Testing a trial state with one node for a sum of exponentials

(a) A particle in three dimensions has H = −∇² + V with V = −60e^(−2r) + 10e^(−3r) (ħ²/2m = 1). E₀ < E₁ < … are its levels among s states. On u = rψ, with u(0) = 0, H acts as −u″ + Vu. Put z = 1 − e^(−r) ∈ (0, 1), so that z′ = 1 − z and V = −50 + 90z − 30z² − 10z³. The state u = (z − 1/3)φ with φ = z e^(−2r) has as many nodes as the eigenfunction of E₁, and mean energy C. Prove or refute the claim E₁ ≤ C.
(b) As in (a), with V = −60e^(−2r) + 16e^(−3r) (which becomes −44 + 72z − 12z² − 16z³).

Bounds are rounded outwards (lower ones down, upper ones up), and C is rounded towards E₁. Gaps and percentages come from the rounded numbers as printed.

(a) The variational principle covers the trial state only if it is orthogonal to the exact lowest state. Here u′/φ = −1/(3z) + 3 − 4z. Averaging over the normalized φ², ⟨zⁿ⁺¹⟩/⟨zⁿ⟩ = (n + 3)/(n + 7), so ⟨1/z²⟩ = 15, ⟨1/z⟩ = 3, ⟨z⟩ = 3/7, ⟨z²⟩ = 3/14, ⟨z³⟩ = 5/42, ⟨z⁴⟩ = 1/14 and ⟨z⁵⟩ = 1/22. Then
  norm = ⟨1/9 − 2z/3 + z²⟩ = 1/9 − 2/7 + 3/14 = 5/126
  kinetic = ⟨1/(9z²) − 2/z + 35/3 − 24z + 16z²⟩ = 5/3 − 6 + 35/3 − 72/7 + 24/7 = 10/21
  potential = ⟨−50/9 + 130z/3 − 340z²/3 + 980z³/9 − 70z⁴/3 − 10z⁵⟩ = −50/9 + 130/7 − 170/7 + 350/27 − 5/3 − 5/11 = −890/2079
so C = (10/21 − 890/2079)/(5/126) = 40/33 > 1.21.

Let ξ = P exp(−∫W dr) have one node. States that vanish at ξ's node form a subspace of codimension one, on which Barta's argument works on each side, so E₁ ≥ inf U with U = Hξ/ξ = V + W′ − W² + (2WP′ − P″)/P. W is chosen to cancel the pole, and primes mean d/dr. Take P = z − 2/5 and W = −1/z + 33z/5 − 4z². Then
  2WP′ − P″ = −2/z + 3 + 61z/5 − 106z²/5 + 8z³ = (5/z + 5 − 18z + 8z²)(z − 2/5)
  V + W′ − W² = −1/z − 151/5 + 337z/5 − 1639z²/25 + 214z³/5 − 16z⁴
  U = 4/z − 126/5 + 247z/5 − 1439z²/25 + 214z³/5 − 16z⁴
  z(U + 64/25) = 4 − 566z/25 + 247z²/5 − 1439z³/25 + 214z⁴/5 − 16z⁵ = (1 − z)[(z − 1/2)²[16(z − 27/80)² + 1131/80] + 1/100 + z/50] ≥ 0
so E₁ ≥ −64/25 = −2.56.

A second Ritz value is always an upper bound. Take φ = z e^(−r) and the orthogonal χ = (z − 3/5)φ. Matrix elements are taken as (g, Hh) = ∫(g′h′ + Vgh). Averaging over the normalized φ², ⟨zⁿ⁺¹⟩/⟨zⁿ⟩ = (n + 3)/(n + 5), so ⟨1/z²⟩ = 6, ⟨1/z⟩ = 2, ⟨z⟩ = 3/5, ⟨z²⟩ = 2/5, ⟨z³⟩ = 2/7, ⟨z⁴⟩ = 3/14 and ⟨z⁵⟩ = 1/6. Then
  (φ, Hφ) = ⟨1/z² − 4/z − 46 + 90z − 30z² − 10z³⟩ = 6 − 8 − 46 + 54 − 12 − 20/7 = −62/7
  (φ, Hχ) = ⟨−3/(5z²) + 22/(5z) + 103/5 − 98z + 108z² − 24z³ − 10z⁴⟩ = −18/5 + 44/5 + 103/5 − 294/5 + 216/5 − 48/7 − 15/7 = 6/5
  (χ, Hχ) = ⟨9/(25z²) − 96/(25z) − 104/25 + 366z/5 − 799z²/5 + 612z³/5 − 18z⁴ − 10z⁵⟩ = 54/25 − 192/25 − 104/25 + 1098/25 − 1598/25 + 1224/35 − 27/7 − 5/3 = −122/525
  ‖χ‖² = ⟨9/25 − 6z/5 + z²⟩ = 9/25 − 18/25 + 2/5 = 1/25
The Ritz values solve (E + 62/7)(E + 122/21) = 36, so E₀ ≤ −284/21 < −13.52 and E₁ ≤ −8/7 < −1.14. That is less than C, so the claim is true here.

So −2.56 ≤ E₁ ≤ −1.14, a gap of 11% of the spacing E₁ − E₀ (12.4). Numerically (uncertified) E₁ ≈ −1.601. On the same scale the lower bound misses it by 7.7%, and the upper by 3.7%.

(b) Here u′/φ = −1/(3z) + 3 − 4z. Averaging over the normalized φ², ⟨zⁿ⁺¹⟩/⟨zⁿ⟩ = (n + 3)/(n + 7), so ⟨1/z²⟩ = 15, ⟨1/z⟩ = 3, ⟨z⟩ = 3/7, ⟨z²⟩ = 3/14, ⟨z³⟩ = 5/42, ⟨z⁴⟩ = 1/14 and ⟨z⁵⟩ = 1/22. Then
  norm = ⟨1/9 − 2z/3 + z²⟩ = 1/9 − 2/7 + 3/14 = 5/126
  kinetic = ⟨1/(9z²) − 2/z + 35/3 − 24z + 16z²⟩ = 5/3 − 6 + 35/3 − 72/7 + 24/7 = 10/21
  potential = ⟨−44/9 + 112z/3 − 280z²/3 + 704z³/9 − 4z⁴/3 − 16z⁵⟩ = −44/9 + 16 − 20 + 1760/189 − 2/21 − 8/11 = −830/2079
so C = (10/21 − 830/2079)/(5/126) = 64/33 > 1.93.

Take P = z − 2/5 and W = −121/(125z) + 32z/5 − 4z². Then
  2WP′ − P″ = −242/(125z) + 367/125 + 59z/5 − 104z²/5 + 8z³ = (121/(25z) + 119/25 − 88z/5 + 8z²)(z − 2/5)
  V + W′ − W² = 484/(15625z²) − 121/(125z) − 15756/625 + 6232z/125 − 1124z²/25 + 176z³/5 − 16z⁴
  U = 484/(15625z²) + 484/(125z) − 12781/625 + 4032z/125 − 924z²/25 + 176z³/5 − 16z⁴
  z²(U + 5013/2000) = 484/15625 + 484z/125 − 179431z²/10000 + 4032z³/125 − 924z⁴/25 + 176z⁵/5 − 16z⁶ = (z − 11/20)²[z(1 − z)[16(z − 1/20)² + 278/25] + 217z/125 + 64/625] + 209z/2500 ≥ 0
so E₁ ≥ −5013/2000 > −2.51.

Take φ = z e^(−r) and the orthogonal χ = (z − 3/5)φ. Averaging over the normalized φ², ⟨zⁿ⁺¹⟩/⟨zⁿ⟩ = (n + 3)/(n + 5), so ⟨1/z²⟩ = 6, ⟨1/z⟩ = 2, ⟨z⟩ = 3/5, ⟨z²⟩ = 2/5, ⟨z³⟩ = 2/7, ⟨z⁴⟩ = 3/14 and ⟨z⁵⟩ = 1/6. Then
  (φ, Hφ) = ⟨1/z² − 4/z − 40 + 72z − 12z² − 16z³⟩ = 6 − 8 − 40 + 216/5 − 24/5 − 32/7 = −286/35
  (φ, Hχ) = ⟨−3/(5z²) + 22/(5z) + 17 − 406z/5 + 396z²/5 − 12z³/5 − 16z⁴⟩ = −18/5 + 44/5 + 17 − 1218/25 + 792/25 − 24/35 − 24/7 = 183/175
  (χ, Hχ) = ⟨9/(25z²) − 96/(25z) − 2 + 1488z/25 − 3143z²/25 + 2016z³/25 + 36z⁴/5 − 16z⁵⟩ = 54/25 − 192/25 − 2 + 4464/125 − 6286/125 + 576/25 + 54/35 − 8/3 = −472/2625
  ‖χ‖² = ⟨9/25 − 6z/5 + z²⟩ = 9/25 − 18/25 + 2/5 = 1/25
The Ritz values solve (E + 286/35)(E + 472/105) = 33489/1225, so E₀ ≤ −19/3 − √((193/105)² + 33489/1225) < −11.87 and E₁ ≤ −19/3 + √((193/105)² + 33489/1225) = √13546/21 − 19/3 < −0.79. That is less than C, so the claim is true here.

So −2.51 ≤ E₁ ≤ −0.79, a gap of 15% of the spacing E₁ − E₀ (11.1). Numerically (uncertified) E₁ ≈ −1.244. On the same scale the lower bound misses it by 11%, and the upper by 4.1%.